Bosons at fillings 2/3, 2 and 6 of the lowest Landau level, with V₀ = 1, V₄ = 0.1 and V₆ = 0.3

Spinless bosons on the infinite plane are confined to the lowest Landau level, with ν particles per flux quantum. A pair with relative angular momentum m costs Vₘ, with V₀ = 1, V₄ = 0.1 and V₆ = 0.3, and all others zero. We bound e, the least energy per particle, in this projected model.

Bounds are rounded outwards: lower ones down, and upper ones (the trial states' energies) up. Gaps and percentages come from the printed numbers.

The guiding centres Rⱼ have a structure factor s = ⟨|Σⱼ exp(ik·Rⱼ)|²⟩/N ≥ 0, averaged over angles and without the mean density's peak. Write x = k² and [f] = ∫s f exp(−x/2) dx. A particle has on average aₘ = 2ν − 2(−1)ᵐ + [Lₘ] ≥ 0 partners of relative angular momentum m, with Laguerre's Lₘ(x). The statistics make aₘ = 0 for odd m. With U = L₀ + 0.1L₄ + 0.3L₆ = 7/5 − (11/5)x + (51/20)x² − (16/15)x³ + (23/120)x⁴ − (3/200)x⁵ + (1/2400)x⁶, e = ½ΣVₘaₘ = 1.4ν − 1.4 + [U]/2. Since s ≥ 0, any W ≤ U has [W] ≤ [U]. A certificate is a W whose moment the constraints bound from below. Interval arithmetic proves each inequality for all x > 0.

ν = 2/3. No short certificate was found that gains much.

ν = 2.
W = −0.06L₁ − 0.03L₃ − 0.06L₅ + 0.22L₆ = 0.07 − 0.87x + 2.61x²/2 − 3.77x³/6 + 3x⁴/24 − 1.26x⁵/120 + 0.22x⁶/720 ≤ U

x | 0.5 | 1 | 2 | 4 | 6.4 | 10 | 13.7
U | 0.816 | 0.860 | 1.280 | 0.547 | 1.283 | 1.067 | −25.28
W | −0.110 | −0.009 | 0.207 | −0.244 | 1.211 | −0.908 | −26.33

So [W] = 0.74 − 0.14ν + 0.22a₆, and e ≥ 1.4 + 0.23 = 1.63.

ν = 6.
W = −0.07L₁ − 0.02L₃ − 0.06L₅ + 0.21L₆ = 0.06 − 0.83x + 2.49x²/2 − 3.58x³/6 + 2.85x⁴/24 − 1.2x⁵/120 + 0.21x⁶/720 ≤ U

x | 0.5 | 1 | 2 | 4 | 6.2 | 13.3
U | 0.816 | 0.860 | 1.280 | 0.547 | 1.025 | −25.17
W | −0.111 | −0.013 | 0.205 | −0.172 | 0.992 | −26.03

So [W] = 0.72 − 0.12ν + 0.21a₆, and e ≥ 7.

From above, a condensate with one vortex in each cell of area 2π has e = νΣU(G²) exp(−G²/2), over all reciprocal vectors. The triangular lattice's first shells, of six each, have G² = 4π/√3 times 1, 3 and 4, where U = 2.601, 4207 and 52100. The table sums all shells, unrounded, and its rectangular lattice is the best of 93 shapes tried. Laughlin's 1/p state has aₘ = 0 for m < p, so its energy is at most the largest that the constraints then allow.

State | ν = 2/3 | ν = 2 | ν = 6
triangular vortex lattice | 1.64 | 4.90 | 14.68
square vortex lattice | 1.19 | 3.56 | 10.68
rectangular vortex lattice, sides 1 : √2.25 | 1.16 | 3.47 | 10.39
domains of Laughlin's 1/2 and a vortex lattice | 1.23 (lattice at ν = 3/4) | 3.80 (lattice at ν = 9/4) | –

Optimized lower bounds follow, first from the pair constraints up to a given m, and last with one group of them left out.

Constraints | ν = 2/3 | ν = 2 | ν = 6 | Time
m ≤ 6 | 0 | 1.68 | 7.07 | 0.03 s
m ≤ 7 | 0 | 1.68 | 7.07 | 0.03 s
m ≤ 11 | 0.02 | 1.88 | 7.55 | 0.04 s
m ≤ 15 | 0.04 | 1.89 | 7.57 | 0.07 s
m ≤ 19 | 0.04 | 1.91 | 7.61 | 0.05 s
m ≤ 19 without the statistics' zeros | 0 | 1.22 | 6.12 | –
m ≤ 19 without aₘ ≥ 0 | −0.56 | 1.24 | 6.62 | –

With gaps relative to the best trial energy:
At ν = 2/3, 0.04 ≤ e ≤ 1.16 (97%).
At ν = 2, 1.91 ≤ e ≤ 3.47 (45%).
At ν = 6, 7.61 ≤ e ≤ 10.39 (27%).

The first amplitudes at the relaxations' optima are uncertified, and 0 means under 0.0005.

m | 0 | 2 | 4 | 6
ν = 2/3: aₘ with pair constraints | 0 | 5.05 | 0.95 | 0
in the best trial state | 1.69 | 2.89 | 3.74 | 0.81
ν = 2: aₘ with pair constraints | 3.18 | 11.97 | 6.41 | 0
in the best trial state | 5.08 | 8.67 | 11.21 | 2.43
ν = 6: aₘ with pair constraints | 12.86 | 32.34 | 23.63 | 0
in the best trial state | 15.23 | 26.00 | 33.63 | 7.29